Lower bounds from smaller clusters, for d K⁺ K⁻ μ⁻

Four point charges move in continuous three-dimensional space, with H = Σ pᵢ²/2mᵢ + Σᵢ<ⱼ qᵢqⱼ/rᵢⱼ and ħ = 1. Particles 1 to 4 are d, K⁺, K⁻, μ⁻, with charges +1, +1, −1, −1 and masses 17.75, 4.672, 4.672, 1 in muon masses, so that energies are in muonic hartree. Only Coulomb forces act, and nothing decays. E is the bottom of the spectrum, at zero total momentum. Labels such as 13 name groups of particles. Bound E by splitting H.

Bounds are rounded outwards (lower ones down, upper ones up), with the hydrogen molecules' inverse masses and each ν in the sums over pairs rounded down. Gaps, and percentages of them, come from the printed numbers.

If H is split into pieces, E is at least the sum of their ground energies. An attraction −g/r with kinetic energy νk²/2, where the momentum k is conjugate to the separation, has the ground energy −g²/(2ν). An isolated pair has ν = 1/mᵢ + 1/mⱼ:
attracting pairs | g | ν | energy alone
13 | 1 | 1/17.75 + 1/4.672 | −1.849
14 | 1 | 1/17.75 + 1 | −0.4733
23 | 1 | 1/4.672 + 1/4.672 | −1.168
24 | 1 | 1/4.672 + 1 | −0.4118

Drop the repulsions (12, 34) and divide each particle's kinetic energy equally among its attractions. Rounded down, the pairs get ν₁₃ = 0.1351; ν₁₄ = 0.5281; ν₂₃ = 0.2140; ν₂₄ = 0.6070, so E ≥ −½[1/0.1351 + 1/0.5281 + 1/0.2140 + 1/0.6070] ≥ −7.8080. Better, particle 1 gives all to 13; 2 gives all to 23; 3 gives 0.87 to 13 and 0.13 to 23; 4 gives 0.5 to 14 and 0.5 to 24. Then ν₁₃ = 0.2425; ν₁₄ = ν₂₄ = 0.5; ν₂₃ = 0.2418, and E ≥ −½[1/0.2425 + 2 × 1/0.5 + 1/0.2418] ≥ −6.1297.

At zero total momentum p₁ can be eliminated, and any combination Σcₙpₙ with cⱼ − cᵢ = 1 (and c₁ = 0) is conjugate to the separation of i and j. A semidefinite program picks
k₁₃ = 0.48p₂ + p₃ + 0.27p₄, ν₁₃ = 0.243
k₁₄ = 0.11p₂ + 0.04p₃ + p₄, ν₁₄ = 0.603
k₂₃ = −0.73p₂ + 0.27p₃ − 0.21p₄, ν₂₃ = 0.342
k₂₄ = −0.19p₂ − 0.03p₃ + 0.81p₄, ν₂₄ = 0.629
To three decimals, Σνk² is 0.268p₂² + 0.269p₃² + 1.048p₄² + 0.111p₂·p₃ + 0.107p₂·p₄ + 0.11p₃·p₄, and twice the kinetic energy is 0.27p₂² + 0.27p₃² + 1.056p₄² + 0.113p₂·p₃ + 0.113p₂·p₄ + 0.113p₃·p₄. Unrounded, the latter minus the former is positive semidefinite. So E ≥ −½[1/0.243 + 1/0.603 + 1/0.342 + 1/0.629] ≥ −5.1438.

A triple can also keep part of a repulsion. Each takes a positive part of the kinetic form, which fixes its three ν (rounded here, with their shares of the isolated values; the rest of each is spent in triples that lack that pair). Its energy is at least inf (hφ)/φ for its Hamiltonian h and any φ > 0 (Barta). Here log φ is a polynomial of 255 terms in compactified distances, and Bernstein expansions verify the infimum. With optimized shares:
134: potential −0.41/r₁₃ − 0.77/r₁₄ + 0.7/r₃₄, with ν₁₃ = 0.1106 (41%), ν₁₄ = 0.3822 (36%), ν₃₄ = 0.2265 (19%). Its pair 14 alone would have −0.7756, and the triple is above −0.78212.
234: potential −0.2/r₂₃ − 0.52/r₂₄ + 0.3/r₃₄, with ν₂₃ = 0.1158 (27%), ν₂₄ = 0.5032 (41%), ν₃₄ = 0.1858 (15%). Its pair 24 alone would have −0.2687, and the triple is above −0.27022.
123: potential −0.59/r₁₃ − 0.8/r₂₃ + 0.83/r₁₂, with ν₁₃ = 0.1593 (59%), ν₂₃ = 0.2929 (68%), ν₁₂ = 0.0478 (18%). Its pair 13 alone would have −1.093, and the triple is above −1.10239.
124: potential −0.23/r₁₄ − 0.48/r₂₄ + 0.17/r₁₂, with ν₁₄ = 0.4597 (44%), ν₂₄ = 0.5670 (47%), ν₁₂ = 0.0066 (2.4%). Its pair 24 alone would have −0.2032, and the triple is above −0.23938.
So E ≥ −0.78212 − 0.27022 − 1.10239 − 0.23938 ≥ −2.3942.

Alternatively, keep all six forces. At each distance R of its nuclei, a hydrogen molecule's electrons lie above the clamped curve W(R), which includes 1/R and is bounded below separately. Let −ε(s) be the resulting lower bound on the nuclear motion sk²/2 + W, so that ε(0) = 1.1746. Let 3 and 4 play the molecule's electrons, with an inverse mass of at least a = 0.214, and keep only the relative motion of 1 and 2, whose inverse masses, rounded down, add up to ν = 0.27033. Scaling gives s = ν/a ≥ 1.2, and E ≥ −ε/a = −1.0118/0.214 ≥ −4.7281. Better, give a share θ of the whole potential to this molecule, with a = 0.214, and the rest to a second, of opposite charges, in which 1 and 2 play the electrons, with inverse mass b = 0.05633. What is left lets the nuclei vibrate with s = (0.27033 − 2b)/a ≥ 0.73 and (1.214 − 2a)/b ≥ 13. So E ≥ −1.0118θ²/a − 1.0118(1 − θ)²/b, whose maximum, near θ = 0.792, is at least −3.7429. The value ε = 1.0118 isn't set by the well, but is all that is proved about W beyond R = 170.

From above, the separately calculated fragments 13 + 24 give E ≤ −2.2611, which 200 correlated Gaussians don't improve. Relative to that energy:
pieces | E ≥ | gap | seconds
pairs, equal shares | −7.8080 | 245% | –
pairs, tuned shares | −6.1297 | 171% | –
pairs, mixed momenta | −5.1438 | 127% | 0.04
triples | −2.3942 | 5.9% | 95
one hydrogen molecule | −4.7281 | 109% | –
two hydrogen molecules | −3.7429 | 66% | –
Thus −2.3942 ≤ E ≤ −2.2611, from the row for triples. Triples close 95% of the gap that pairs leave.

The rest is uncertified. The triples' own trial energies add up to −2.3744, so up to about 15% of their gap comes from bounding them, and the rest from the splitting. With the repulsions dropped, the best triples would give about −4.98. The last column is the loss, relative to |E|, of the best splitting without that triple and its copies.
triple | loss without it
134 | 17%
234 | 7.1%
123 | 51%
124 | 4.5%